Stability against breakup of p K⁺ μ⁻ μ⁻

Four point charges move in continuous three-dimensional space, with H = Σ pᵢ²/2mᵢ + Σᵢ<ⱼ qᵢqⱼ/rᵢⱼ and ħ = 1. Particles 1 to 4 are p, K⁺, μ⁻, μ⁻, with charges +1, +1, −1, −1 and masses 8.88, 4.672, 1, 1 in muon masses, so that energies are in muonic hartree. Only Coulomb forces act, and nothing decays. E is the bottom of the spectrum, at zero total momentum, with identical particles symmetric in space. Labels such as 13 name groups of particles. Is there a bound state, and by how much?

All bounds are rounded outwards (lower ones down, upper ones up), with T and the required −V rounded up. Percentages come from the printed numbers and, except the first trial function's, are rounded down.

By the HVZ theorem the continuum starts at the lowest breakup into two fragments. A trial energy proves binding only against lower bounds on those. A fragment with no attraction counts as 0, and a pair with attraction −g/r and ν = 1/mᵢ + 1/mⱼ has −g²/(2ν). Triples are bounded below by a verified local energy (Barta) or by their pairs. Upper bounds come from Gaussians or from their own breakups. Rounded outwards:
13 (p μ⁻), 14: g = 1, ν = 1/8.88 + 1, energy [−0.44940, −0.44939]
23 (K⁺ μ⁻), 24: g = 1, ν = 1/4.672 + 1, energy [−0.41185, −0.41184]
123 (p K⁺ μ⁻), 124: [−0.47329, −0.47122], at least 4.8% below its pair 13
134 (p μ⁻ μ⁻): [−0.47442, −0.47186], at least 4.9% below its pair 13
234 (K⁺ μ⁻ μ⁻): [−0.43386, −0.43132], at least 4.7% below its pair 23

The breakups, up to symmetry, are:
fragments | their charges | energy
13 + 24 | 0, 0 | [−0.86125, −0.86123]
134 + 2 | −1, +1 | [−0.47442, −0.47186]
123 + 4 | +1, −1 | [−0.47329, −0.47122]
234 + 1 | −1, +1 | [−0.43386, −0.43132]
12 + 34 | +2, −2 | 0
The lowest is 13 + 24.

A first trial function is exp(−Σ aᵢⱼrᵢⱼ²), with a₁₃ = a₁₄ = 0.10, a₂₃ = a₂₄ = 0.081 and the rest zero. Its kinetic energy is (3/2)Σaν ≈ (3/2)(2 × 0.10 × 1.113 + 2 × 0.081 × 1.214) ≈ 0.629. Each ⟨1/r⟩ is √(8/(πΩ)), where Ω is the pair's resistance in a network of conductances aᵢⱼ: Ω₁₂ = 11.17, Ω₁₃ = Ω₁₄ = 7.762, Ω₂₃ = Ω₂₄ = 8.935, Ω₃₄ = 11.05. The potential energy is 0.4775 − 2 × 0.5728 − 2 × 0.5339 + 0.4801 ≈ −1.256. The total, about −0.627, is 27% short of −0.86125.

Sums of such Gaussians, symmetrized and with every aᵢⱼ locally optimized as a random search adds terms, under a growing cap on their widths, give in ball arithmetic the upper bounds U. Margins are relative, and rounded down.
Gaussians | U | margin below −0.86125 | seconds
1 | −0.739 | −14.2% | 0.03
3 | −0.851 | −1.20% | 0.1
8 | −0.900 | 4.49% | 0.3
20 | −0.91326 | 6.03% | 1.2
60 | −0.91583 | 6.33% | 3.2
200 | −0.91605 | 6.36% | 15

U first passes −0.86125 with eight Gaussians. The system is bound, by at least 0.0548. A separate comparison with the clamped-nuclei curve of H₂ gives E ≥ −0.9837, so the binding energy is at most 0.123.

In the last trial state (⟨1/r⟩ is rounded so as to raise the energy, and ⟨r⟩ is uncertified):
pairs | qᵢqⱼ | ⟨1/r⟩ | ⟨r⟩ | ⟨r⟩ of the pair alone
12 | +1 | 0.46016 | 2.61 | –
13, 14 | −1 | 0.70156 | 2.20 | 1.67
23, 24 | −1 | 0.65413 | 2.32 | 1.82
34 | +1 | 0.41915 | 3.09 | –
Its potential energy is thus V ≤ −1.8320, and its kinetic energy is found to be T ≤ 0.51799/m₁ + 0.42966/m₂ + 0.38288/m₃ + 0.38288/m₄. For other masses the same state, best dilated, gives E ≤ −V²/(4T). That proves binding if it's below each breakup whose fragments don't have opposite charges, since a 1/r tail binds any that do. For example:
change | T | E ≤ | those breakups ≥ | verdict
m₁ × 0.8 | 0.93065 | −0.9015 | −0.8502 (13 + 24) | bound
m₁ × 1.25 | 0.90440 | −0.9277 | −0.8706 (13 + 24) | bound
m₂ × 0.8 | 0.93905 | −0.8935 | −0.8439 (13 + 24) | bound
m₂ × 1.25 | 0.89767 | −0.9347 | −0.8763 (13 + 24) | bound
m₃ × 0.8 | 1.0118 | −0.8292 | −0.7910 (14 + 23) | bound
m₃ × 1.25 | 0.83949 | −0.9994 | −0.9598 (13 + 24) | bound
m₃ and m₄ × 0.8 | 1.1075 | −0.7576 | −0.7085 (13 + 24) | bound
m₃ and m₄ × 1.25 | 0.76291 | −1.0998 | −1.0410 (13 + 24) | bound
At the original masses it's enough that −V ≥ 1.7765 > √(4 × 0.91606 × 0.86125). The repulsions add up to at most 0.8794 and can only raise thresholds, so they could all be 6.3% stronger.

Suppose that only one level of the trial state's symmetry lay below ρ = −0.86125, which isn't proved. With the state's variance of 0.0152 and ρ − U ≥ 0.0548, Temple's inequality would give E ≥ −0.9160516 − 0.0152/0.0548 ≥ −1.194, no better than −0.9837. A further calculation, which weights the residual by the inverse kinetic energy (Lehmann and Goerisch), would give −0.916319. Without the hypothesis, this shows only that some level lies between that value and ρ.